Barta bounds for the 4dδ level of NeF¹⁸⁺ at R = 1

An electron in ℝ³ has H = −½Δ − 10/r_A − 9/r_B in atomic units, with A and B fixed 1 apart. With ξ = r_A+r_B and η = r_B−r_A, 4dδ is ρ²e^(2iφ)f(ξ)g(η), in cylindrical ρ and φ, where f has one node and g has no node. We enclose its energy E without any integral.

Bounds are rounded outwards (lower ones down, upper ones up). Gaps come from the printed bounds.

For E = −2p², 2r_Ar_B(H−E) acts on fg as the sum of
X = −(ξ²−1)∂² − 6ξ∂ + p²(ξ²−1) − 19ξ and Y = −(1−η²)∂² + 6η∂ + p²(1−η²) − η.
X's second eigenvalue α and Y's lowest β grow with p and cancel at 4dδ, so α + β ≥ 0 at some p proves E ≥ −2p². Barta's inequality, applied between the nodes, keeps them within the ranges of Xf/f and Yg/g for trial functions with the right numbers of nodes. These ratios have poles unless Xf and Yg vanish at the nodes.

From below, take p = 2.06, t = (ξ−1)/(ξ+1) in [0,1), and f = (ξ+1)^(1.612) e^(−2.06ξ)h(t). Then Xf/f has the term (4.12×4.612 − 19)ξ ≥ 0.00144, and the rest is −11.4774 − 5.8225t − [t(1−t)²h″ + (3 − 7.016t − 4.224t²)h′]/h. Put h = (t−0.3567)exp(∫v dt) with v = ℓ + (t−0.3567)(−0.023), where ℓ ≈ 0.1356 has the least degree that makes Xf vanish at 0.3567. That makes the rest
−3.4986 − 0.0261t + 0.0850t² − 0.0626t³ + 0.0077t⁴ − 0.0005t⁵,
whose turning and end values are −3.4986 at t = 0, −3.5009 at 0.19, −3.4941 at 0.85 and −3.4952 at 1. Adding the ξ term's 0.00144, α ≥ −3.500.
Put g = exp(∫v dη) with v = 0.201 + 0.642η. Then Yg/g = 4.2436 − η − 4.2436η² − (1−η²)(0.6824 + 0.2581η + 0.4122η²) + 6η(0.201 + 0.642η)
= 3.5612 − 0.0521η − 0.1214η² + 0.2581η³ + 0.4122η⁴,
whose turning and end values are 3.6460 at η = −1, 3.5462 at −0.62, 3.5656 at −0.16, 3.5449 at 0.32 and 4.0580 at 1. So β ≥ 3.544, α + β ≥ 0.044, and E ≥ −2(2.06)² ≥ −8.488. Here and below, coefficients are shown rounded, but each step and value uses the exact ones.

From above, take p = 2.05, and f = (ξ+1)^(1.63) e^(−2.05ξ)h(t). Then Xf/f has the term (4.1×4.63 − 19)ξ ≤ −0.017, and the rest is −11.573 − 5.9169t − [t(1−t)²h″ + (3 − 6.94t − 4.26t²)h′]/h. Put h = (t−0.359)exp(∫v dt) with v = ℓ + (t−0.359)(−0.03), where ℓ ≈ 0.1373 has the least degree that makes Xf vanish at 0.359. That makes the rest
−3.6605 − 0.0210t + 0.0206t² − 0.0784t³ + 0.0107t⁴ − 0.0009t⁵,
which runs from −3.6605 at t = 0 to −3.7296 at 1. Adding the ξ term's −0.017, α ≤ −3.677.
Put g = exp(∫v dη) with v = 0.18 + 0.58η. Then Yg/g = 4.2025 − η − 4.2025η² − (1−η²)(0.6124 + 0.2088η + 0.3364η²) + 6η(0.18 + 0.58η)
= 3.5901 − 0.1288η − 0.4465η² + 0.2088η³ + 0.3364η⁴,
whose turning and end values are 3.4000 at η = −1, 3.5989 at −0.14, 3.4335 at 0.69 and 3.5600 at 1. So β ≤ 3.599, α + β ≤ −0.078, and E ≤ −2(2.05)² ≤ −8.405.

At p = 2.06, α's floor −3.500 becomes −6.48 with the node 0.3567 at 0.3467, −4.76 with the node 0.3567 at 0.3667 and −3.509 without the coefficient −0.023. At p = 2.06, β's floor 3.544 becomes 2.83 without the coefficient 0.201 and −0.21 without the coefficient 0.642. Without (ξ+1)^(1.612), Xf/f would fall like −6.64ξ and give no bound.

Tuning p, the nodes and the polynomials in the two exponents, of the listed degrees in t and η, gives these bounds on E. It starts from a fit to the finite-difference results below. The slack is how far the floors lie under α and β at the true p.
degrees | lower | upper | gap/(−E) | slack under α, β | time
1, 0 | −10.5 | −8.2 | 27% | 0.01, 5 | 40 ms
1, 1 | −9.99 | −8.24 | 21% | 0.01, 4 | 60 ms
2, 2 | −8.472 | −8.442 | 0.35% | 0.001, 0.02 | 50 ms
2, 3 | −8.468 | −8.451 | 0.20% | 0.001, 0.01 | 60 ms
3, 4 | −8.4637 | −8.4626 | 0.013% | 5×10⁻⁶, 0.002 | 60 ms
4, 6 | −8.463005 | −8.462960 | 0.00053% | <10⁻⁶, 5×10⁻⁵ | 80 ms
5, 8 | −8.4629869 | −8.4629850 | 2.2×10⁻⁵% | <10⁻⁶, 3×10⁻⁶ | 0.1 s

Finite differences, uncertified, give E ≈ −8.46299 and α = −β ≈ −3.558, with f vanishing at t ≈ 0.357. At degree 2, the best Yg/g touches its floor at −0.62 (weight 0.25) and 0.32 (weight 0.75), the weights being the Lagrange multipliers of the search for the highest floor. As a distribution these have ⟨η⟩ = 0.09 and ⟨η²⟩ = 0.17, against the true 0.06 and 0.16.